Sum-rule bounds on the polarizability of NaCN

NaCN is linear, in the order Na–C–N along z. It has Na–C = 2.23 Å and C–N = 1.17 Å. Ĥ is the Coulomb Hamiltonian of 8 electrons (16 more are frozen) in 8 orbitals: 7σ² 8σ² 2π⁴ of Hartree–Fock (RHF) in aug-cc-pVDZ, and the 4 virtual combinations spanning their coupled response to an electric field along z. Its rounded integrals define a finite-basis problem, not the continuum one. Energies are in Eh, with totals counted from E(RHF) = −254.190 Eh. The Fock levels are 7σ −0.533 (61% on N), 8σ −0.410 (51% on C), 2π −0.376 (56% on N), v₁ 0.131 (86% on Na), v₂ 0.209 and v₃ 0.430. Percentages are uncertified weights of orbitals on atoms and, below, of vectors in excitations i → a of the RHF determinant (only the largest are listed).

ψ is the lowest of 492 ¹A₁ states (in C₂v). An excited state n, at ω above it, has strength s = |⟨n|Z|ψ⟩|², where Z sums the electrons' coordinates. Bound α_zz = 2Σs/ω in atomic units, from the sums m_k = Σsωᵏ, which are expectation values in ψ, and a sharp floor under ω. Bounds are rounded outwards. Widths are taken from the printed bounds; other table entries, intermediate steps and diagnostics use unrounded values.

Z takes ψ into 491 excited ¹A₁ states, as 58% 2π → v₂, 25% 8σ → v₁ and 6.6% 7σ → v₃. The lowest (97% 2π → v₂) has ω ≥ Δ = 0.295. Both ψ and Δ come from an untimed diagonalization, and are then verified. The sums are m₀ = 6.49442, m₁ = 2.59739, m₂ = 1.10522 and m₃ = 0.515903. Putting every ω at Δ gives Unsöld's α_zz ≤ 2m₀/Δ = 12.989/0.295 ≈ 44.1. The mean is a₁ = m₁/m₀ = 0.39994, so by convexity α_zz ≥ 12.989/0.39994 ≈ 32.4. With the variance b₁² = m₂/m₀ − a₁² ≈ 0.01023, the worst case is a 2×2 matrix with elements a₁, b₁ and a* that has one level at Δ. That needs a* = 0.295 + 0.01023/(0.39994 − 0.295) ≈ 0.392, so α_zz ≤ 12.989/(0.39994 − 0.01023/0.3924) ≈ 34.8. From m₃ the true element is a₂ ≈ 0.7125, and 12.989/(0.39994 − 0.01023/0.7125) ≈ 33.68 is a lower bound again. In general the sums through m_2k fix k Lanczos steps, and α_zz = 2m₀/(a₁ − b₁²/(a₂ − b₂²/…)). As the derivatives of 1/ω alternate in sign, this is too low when cut off after a_k (Gauss), and too high when closed by the a* that puts a pole at Δ (Radau):
k | a_k | b_k | a* | α_zz ≥ | ≤ | width/middle
1 | 0.3999 | 0.1011 | 0.3924 | 32.4 | 34.8 | 7.1%
2 | 0.7125 | 0.4101 | 0.8205 | 33.68 | 34.20 | 1.5%
3 | 1.156 | 0.5508 | 1.200 | 34.01 | 34.14 | 0.38%
4 | 1.757 | 0.6909 | 1.152 | 34.086 | 34.118 | 0.094%
5 | 2.025 | 0.8902 | 1.203 | 34.1017 | 34.1114 | 0.028%

The 5 steps take 1 ms. At k = 2, Gauss puts the rounded strengths 5.973 at 0.370 and 0.521 at 0.742, and Radau 2.377 at 0.295, 4.071 at 0.452 and 0.047 at 1.186. The uncertified spectrum's main lines are 2.37 at 0.303 (90% 8σ → v₁), 1.31 at 0.407 (70% 7σ → v₁) and 2.55 at 0.455 (72% 2π → v₂). Radau's pole at Δ gives 47% of its bound, but that level is dark. The upper side has 18% of the unrounded slack. The oscillator strengths sum to 2m₁ = 5.19, against 8 active electrons.

For comparison, coupled Hartree–Fock with all electrons and all of aug-cc-pVDZ gives α_zz = 32.0 (uncertified). At a frequency ν < 0.295, 2/ω becomes 1/(ω − ν) + 1/(ω + ν). At k = 5, the ν² coefficient of α_zz lies in [265.2, 266.9], and α_zz(ν) in:
ν | k = 1 | k = 2 | k = 5
0.088 | [34.1, 37.3] | [35.64, 36.49] | [36.307, 36.334]
0.18 | [40.7, 49.4] | [43.7, 47.2] | [46.26, 46.53]
0.27 | [59.6, 149.9] | [70.6, 127.4] | [99.4, 117.3]

Changing C–N from 1.17 Å, with new orbitals:
C–N | Δ | m₀ | a₁ | b₁ | α_zz at k = 1 | at k = 5
1.00 Å | 0.295 | 5.893 | 0.4445 | 0.134 | [26.5, 29.4] | [29.0353, 29.0405]
1.40 Å | 0.219 | 7.418 | 0.3530 | 0.0874 | [42.0, 45.7] | [43.253, 43.275]

So α_zz rises at each step from 1.00 Å to 1.40 Å.